Counting the vibrational levels of ⁶⁴Zn⁺–⁴He

Let ρ = r/(3.2 Å) > 0 be the scaled separation in ⁶⁴Zn⁺–⁴He, and u = 1/ρ. Without rotation, in cm⁻¹,

H = −B d²/dρ² + V, B = 0.437, V = −165u⁴ + 370u⁶ − 1277u⁸ + 1624u¹⁰ − 809u¹² + 145u¹⁴.

B belongs to the reduced mass 3.767 daltons. V was fitted to counterpoise-corrected CCSD(T) energies in a diffuse triple-zeta basis from 2.6 to 6.3 Å (rms error 1% of the depth), so its coefficients are not the true long-range constants. The rounded numbers define H, whose continuum starts at 0.

Bound the number N of negative eigenvalues, and the scattering length of this model. All claims are about this model, not about experiment.

Bounds on the scattering length, and figures marked "at least" or "at most", are rounded outwards (lower ones down, upper ones up).

The substitution ψ(ρ) = ρφ(u) turns ⟨H⟩/B into ∫(φ′² + qφ²)du, where bound states have φ(0) = 0, and

q = V/(Bu⁴) ≈ −377.6 + 846.7u² − 2922u⁴ + 3716u⁶ − 1851u⁸ + 331.8u¹⁰.

The long tail is now a finite well, since q ≥ 0 beyond u ≈ 1.21937. Bargmann's bound is the integral of u|q| over that well, about 280.7 − 467.95 + 1600.93 − 2270.38 + 1345.31 − 298.77 = 189.84, so N ≤ 189.

The curve Au⁶ − Cu⁴ is solvable at zero energy, by u·exp(−√(A/B)u²/2) times Laguerre polynomials, and gains a level each time C/√(AB) passes 3, 7, 11, …. It lies under V for A = 140 and C = 253.7, as 88.7 + 230u² − 1277u⁴ + 1624u⁶ − 809u⁸ + 145u¹⁰ ≥ 0. Then C/√(AB) = 32.44, so N ≤ 8.

By Sturm's oscillation theorem, N is the number of nodes of the solution of φ″ = qφ that decays into the repulsive wall; it need not vanish at u = 0. Enclose q between staircases and integrate from a point beyond which q ≥ 0. The higher staircase, started with φ = 0, raises H and can only lose nodes. The lower one, started with φ′ = 0, can only gain them. On 6 steps of 0.21, with the phase 0.21√(−q) of each step in units of π:

u | q at most | phase | nodes so far | q at least | phase | nodes so far
1.26 to 1.05 | 58 | – | 0 | −211 | 0.97 | 1
1.05 to 0.84 | −210 | 0.97 | 1 | −331 | 1.22 | 2
0.84 to 0.63 | −312 | 1.18 | 2 | −334 | 1.22 | 3
0.63 to 0.42 | −297 | 1.15 | 3 | −313 | 1.18 | 5
0.42 to 0.21 | −300 | 1.16 | 4 | −346 | 1.24 | 6
0.21 to 0 | −345 | 1.24 | 6 | −378 | 1.30 | 7

These staircases give 6 ≤ N ≤ 7. Once the two counts agree, no level crosses zero between the staircases, and the scattering length −3.2φ′(0)/φ(0) Å lies between theirs. Starting from u = 1.6:

steps | N | scattering length (Å) | time
16 | 6 to 7 | no bound | 50 ms
64 | 6 | [−118, −37] | 200 ms
256 | 6 | [−84, −52] | 10 ms
1024 | 6 | [−68.9, −63.6] | 50 ms
4096 | 6 | [−66.8, −65.6] | 200 ms

So ⁶⁴Zn⁺–⁴He has exactly 6 vibrational levels in this model. Bargmann's integral is 31.6 times that, and the solvable curve has 2 too many. The semiclassical count, the integer part of ∫√(−q)du/π + 1/4 = 6.759, is right. Gribakin and Flambaum's estimate of the length is −62.1801 tan 6.2585769π = −65.62 Å, which is not excluded. Some other isotopes, with 4096 steps:

pair | B | semiclassical | N | scattering length (Å)
⁶⁴Zn⁺–³He | 0.5716 | 5.94 | 5 | [−303, −289]
⁶⁶Zn⁺–³He | 0.5708 | 5.94 | 5 | [−327, −311]
⁶⁸Zn⁺–³He | 0.57 | 5.95 | 5 | [−354, −336]

Gaps and ratios use the printed bounds unless stated. Intermediate decimals and uncertified values are each rounded from full precision.